Dicke model of 10 + 20 + 1 qubits with a direct dipole coupling

Qubits with Pauli matrices X, Y, Z form groups of N = 10, 20 and 1, and Σₛ sums over group s. They couple to an untruncated mode through q = a + a† and yₛ = ΣₛXᵢ/√Nₛ. In units of a's quantum,
H = a†a + 0.75Σ₁Zᵢ + Σ₂Zᵢ + 2Σ₃Zᵢ + 0.5qy₁ + 0.2qy₂ + 0.4qy₃ + 0.5y₂y₃.
Enclose the ground energy E over all spin sectors, and ⟨q²⟩.

Bounds and percentage ranges are rounded outwards (lower ends down, upper ends up), and product states' energies are rounded up. Gaps and percentage errors come from the printed numbers.

With |A|² = A†A, a†a = |a − a†|²/4 + q²/4 − 1/2, so the commuting coordinates x = (q, y₁, y₂, y₃) have the potential xᵀKx/4, with K = [1, 1, 0.4, 0.8; 1, 0, 0, 0; 0.4, 0, 0, 1; 0.8, 0, 1, 0]. The qubits' splittings are Δ = 1.5, 2, 4. If each group were an oscillator (Holstein–Primakoff), the squared frequencies would be the eigenvalues of diag(1, 1.5, 2, 4)(K + diag(0, 1.5, 2, 4)), so z⁴ − 23.25z³ + 118.87z² − 180.28z + 18.96 = 0 and z ≈ 0.113, 2.92, 3.40, 16.8. The unrounded roots estimate E as (Σ√z − 8.5)/2 − 29.5 ≈ −29.7546. A product state with ⟨X⟩ = 0, 0, 0, and each mode in its best Gaussian state, gives E ≤ −29.5000. Ritz's method on 1274 permutation-symmetric states about it gives E ≤ −29.7370, a gain of C ≈ 0.237.

From below, subtract |A|²/4 for one operator A on each mode and each qubit, as if the ground state were a Gaussian in x.
For a: A = (a − a†) + 0.742q + 0.482y₁ + 0.115y₂ + 0.168y₃. Its commutator leaves (0.742 − 1)/2 = −0.129.
For a qubit of group 1: A = −icY + 1.252(X − y₁/√10) + (0.567q + 1.154y₁ − 0.017y₂ − 0.017y₃)/√10. Its own X has the weight 1.252 + (1.154 − 1.252)/10 = 1.2422, so c = 1.5/1.2422 ≈ 1.20754 makes the commutator supply 0.75Z. In the sum over the group, Σ(X − y/√N)² = N − y² and its cross terms cancel, so the group costs 10(c² + 1.252²)/4 ≤ 7.5642.
For a qubit of group 2: A = −icY + 1.418(X − y₂/√20) + (0.162q − 0.02y₁ + 1.375y₂ + 0.239y₃)/√20. Its own X has the weight 1.418 + (1.375 − 1.418)/20 = 1.41585, so c = 2/1.41585 ≈ 1.41258, and the cost is 20(c² + 1.418²)/4 ≤ 20.0306.
For the single qubit: A = −icY + 0.317q − 0.028y₁ + 0.32y₂ + 2.038y₃, with c = 4/2.038. Adding 2.059²(y₃² − 1)/4 = 0 makes its cost (c² + 2.059²)/4 ≤ 2.023.
Let W's rows be the linear forms in x that end each A. What is left of K is
K + diag(0, 1.252², 1.418², 2.059²) − WᵀW = [0.001214, 0.000154, 0.000119, 0.000219; 0.000154, 0.00228, 0.000648, 0.000486; 0.000119, 0.000648, 0.004185, −0.000394; 0.000219, 0.000486, −0.000394, 0.000403].
That is positive semidefinite, with the nonzero pivots 0.0012, 0.0023, 0.0040, 2.0e-4, so E ≥ −0.129 − 7.5642 − 20.0306 − 2.023 = −29.7468.

With more digits, and with parts of W left out:
restriction | lower bound | gap/C | time
no x in the mode's A (adiabatic) | −30.043 | 1.3 | 20 ms
W diagonal | −31.098 | 5.7 | 20 ms
no q in the qubits' A | −30.087 | 1.5 | 20 ms
no y in the mode's A | −29.836 | 0.42 | 20 ms
no restriction | −29.7439 | 0.029 | 20 ms
The oscillator estimate is too low by 4.5% to 7.5% of C.

Re-optimized squares give H + 0.05q² ≥ −29.6552 and H − 0.01q² ≥ −29.7663. Subtracting E ≤ −29.737 and dividing shows 1.636 ≤ ⟨q²⟩ ≤ 2.93 in the ground state, where a's vacuum has 1.

With one thing changed, and C taken afresh in each row:
change | product state's ⟨X⟩ | its energy | oscillator estimate | E | gap/C
mode–qubit couplings × 0.25 | 0, 0, 0 | −29.50000 | −29.55203 | [−29.55120, −29.55077] | 0.0085
× 0.5 | 0, 0, 0 | −29.50000 | −29.57990 | [−29.57882, −29.57823] | 0.0075
× 0.75 | 0, 0, 0 | −29.5000 | −29.6351 | [−29.6331, −29.6317] | 0.011
× 1.5 | 0.884, 0.295, 0.825 | −32.126 | unstable | [−32.427, −32.212] | 2.5
× 2 | 0.972, 0.613, 0.956 | −41.195 | unstable | [−41.410, −41.238] | 4.0
each N × 4 | 0, 0, 0 | −118.0000 | −118.2546 | [−118.2516, −118.2489] | 0.011
each N × 20 | 0, 0, 0 | −590.00000 | −590.25458 | [−590.25397, −590.25325] | 0.0028